A sum of squares for two coupled anharmonic coordinates

(a) A particle in two dimensions has H = −∇² + V with V = x⁴/2 + y⁴/4 + xy²/4 + x²/2 + y²/4 (ħ²/2m = 1). E₀ is its lowest energy. Enclose E₀ between a sum of squares and a Gaussian.
(b) As in (a), with V = x⁴/2 + y⁴/4 + xy²/2 + x²/2 + y²/4.
(c) As in (a), with V = x⁴/2 + y⁴/4 + xy² + x²/2 + y²/4.

Bounds are rounded outwards (lower ones down, upper ones up). Gaps and percentages come from the rounded numbers as printed.

(a) For any real vector field W, H = ΣAᵢ†Aᵢ + U with Aᵢ = ∂ᵢ + Wᵢ and U = V + div W − |W|². So E₀ ≥ min U.

W = (3x/4, 3y/4) has div W = 3/2 and |W|² = 9x²/16 + 9y²/16, so
  U = x⁴/2 + y⁴/4 + xy²/4 − x²/16 − 5y²/16 + 3/2
    = (1/2)(x² − 5/16)² + (1/4)(y² + x/2 − 5/8)² + (3/16)(x + 5/12)² + 2029/1536
and E₀ ≥ 2029/1536 > 1.320.

W = (x, 2y/3) has div W = 5/3 and |W|² = x² + 4y²/9, so
  U = x⁴/2 + y⁴/4 + xy²/4 − x²/2 − 7y²/36 + 5/3
    = (1/2)(x² − 2/3)² + (1/4)(y² + x/2 − 7/18)² + (5/48)(x + 7/15)² + 1121/810
and E₀ ≥ 1121/810 > 1.383.

W = (x + 1/16, 3y/4) has div W = 7/4 and |W|² = x² + 9y²/16 + x/8 + 1/256, so
  U = x⁴/2 + y⁴/4 + xy²/4 − x²/2 − 5y²/16 − x/8 + 447/256
    = (1/2)(x² − y²/20 − 3/5)² + (199/800)(y² + 100x/199 − 137/199)² + x²y²/20 + (37/995)(x + 375/592)² + 1697/1184
and E₀ ≥ 1697/1184 > 1.433.

W = (y²/8 + x, 3y/4) has div W = 7/4 and |W|² = y⁴/64 + xy²/4 + x² + 9y²/16, so
  U = x⁴/2 + 15y⁴/64 − x²/2 − 5y²/16 + 7/4
    = (1/2)(x² − 1/2)² + (15/64)(y² − 2/3)² + 73/48
and E₀ ≥ 73/48 > 1.520.

Upper bound. Let ψ² be Gaussian with variances (α, β) and mean (x₀, 0), so that its kinetic energy is 1/(4α) + 1/(4β). Here ⟨V⟩ = x₀⁴/2 + 3x₀²α + 3α²/2 + 3β²/4 + x₀β/4 + x₀²/2 + α/2 + β/4. With α = 2/5, β = 3/5 and x₀ = 0, E₀ ≤ (5/8 + 5/12) + (6/25 + 27/100 + 1/5 + 3/20) = 1141/600 < 1.902.

So 1.520 ≤ E₀ ≤ 1.902, a gap of 21% of the zero-point energy. Numerically (uncertified) E₀ ≈ 1.8537. On the same scale the lower bounds 1.320, 1.383, 1.433 and 1.520 miss it by 29%, 25%, 23% and 18%, and the upper by 2.6%.

(b) W = (2x/3, 2y/3) has div W = 4/3 and |W|² = 4x²/9 + 4y²/9, so
  U = x⁴/2 + y⁴/4 + xy²/2 + x²/18 − 7y²/36 + 4/3
    = (1/2)(x² − 4/9)² + (1/4)(y² + x − 7/18)² + (1/4)(x + 7/18)² + 751/648
and E₀ ≥ 751/648 > 1.15.

W = (x + 1/8, 2y/3) has div W = 5/3 and |W|² = x² + 4y²/9 + x/4 + 1/64, so
  U = x⁴/2 + y⁴/4 + xy²/2 − x²/2 − 7y²/36 − x/4 + 317/192
    = (1/2)(x² − y²/15 − 2/3)² + (223/900)(y² + 675x/892 − 145/223)² + (1/15)(xy + 15y/16)² + (1061/42816)(x − 132/1061)² + 19y²/768 + 89883/67904
and E₀ ≥ 89883/67904 > 1.32.

W = (y²/4 + x, 3y/4) has div W = 7/4 and |W|² = y⁴/16 + xy²/2 + x² + 9y²/16, so
  U = x⁴/2 + 3y⁴/16 − x²/2 − 5y²/16 + 7/4
    = (1/2)(x² − 1/2)² + (3/16)(y² − 5/6)² + 287/192
and E₀ ≥ 287/192 > 1.49.

Upper bound. Here ⟨V⟩ = x₀⁴/2 + 3x₀²α + 3α²/2 + 3β²/4 + x₀β/2 + x₀²/2 + α/2 + β/4. With α = 1/3, β = 1/2 and x₀ = 0, E₀ ≤ (3/4 + 1/2) + (1/6 + 3/16 + 1/6 + 1/8) = 91/48 < 1.90.

So 1.49 ≤ E₀ ≤ 1.90, a gap of 22% of the zero-point energy. Numerically (uncertified) E₀ ≈ 1.840. On the same scale the lower bounds 1.15, 1.32 and 1.49 miss it by 38%, 28% and 19%, and the upper by 3.3%.

(c) W = (x/2, y/2) has div W = 1 and |W|² = x²/4 + y²/4, so
  U = x⁴/2 + y⁴/4 + xy² + x²/4 + 1
    = (1/2)(x² − 3/4)² + (1/4)(y² + 2x)² + 23/32
and E₀ ≥ 23/32 > 0.718.

W = (3x/4 + 1/4, y/2) has div W = 5/4 and |W|² = 9x²/16 + y²/4 + 3x/8 + 1/16, so
  U = x⁴/2 + y⁴/4 + xy² − x²/16 − 3x/8 + 19/16
    = (1/2)(x² − y²/3 − 11/48)² + (7/36)(y² + 6x/7 − 59/56)² + (1/3)(xy + y)² + (1/42)(x − 1/2)² + 481/512
and E₀ ≥ 481/512 > 0.939.

W = (y²/2 + x, y/2) has div W = 3/2 and |W|² = y⁴/4 + xy² + x² + y²/4, so
  U = x⁴/2 − x²/2 + 3/2
    = (1/2)(x² − 1/2)² + 11/8
and E₀ ≥ 11/8 = 1.375.

Upper bound. Here ⟨V⟩ = x₀⁴/2 + 3x₀²α + 3α²/2 + 3β²/4 + x₀β + x₀²/2 + α/2 + β/4. With α = 2/5, β = 3/5 and x₀ = −1/5, E₀ ≤ (5/8 + 5/12) + (361/1250 + 27/100 − 3/25 + 11/50 + 3/20) = 27757/15000 < 1.851.

So 1.375 ≤ E₀ ≤ 1.851, a gap of 27% of the zero-point energy. Numerically (uncertified) E₀ ≈ 1.7799. On the same scale the lower bounds 0.718, 0.939 and 1.375 miss it by 60%, 47% and 23%, and the upper by 4.0%.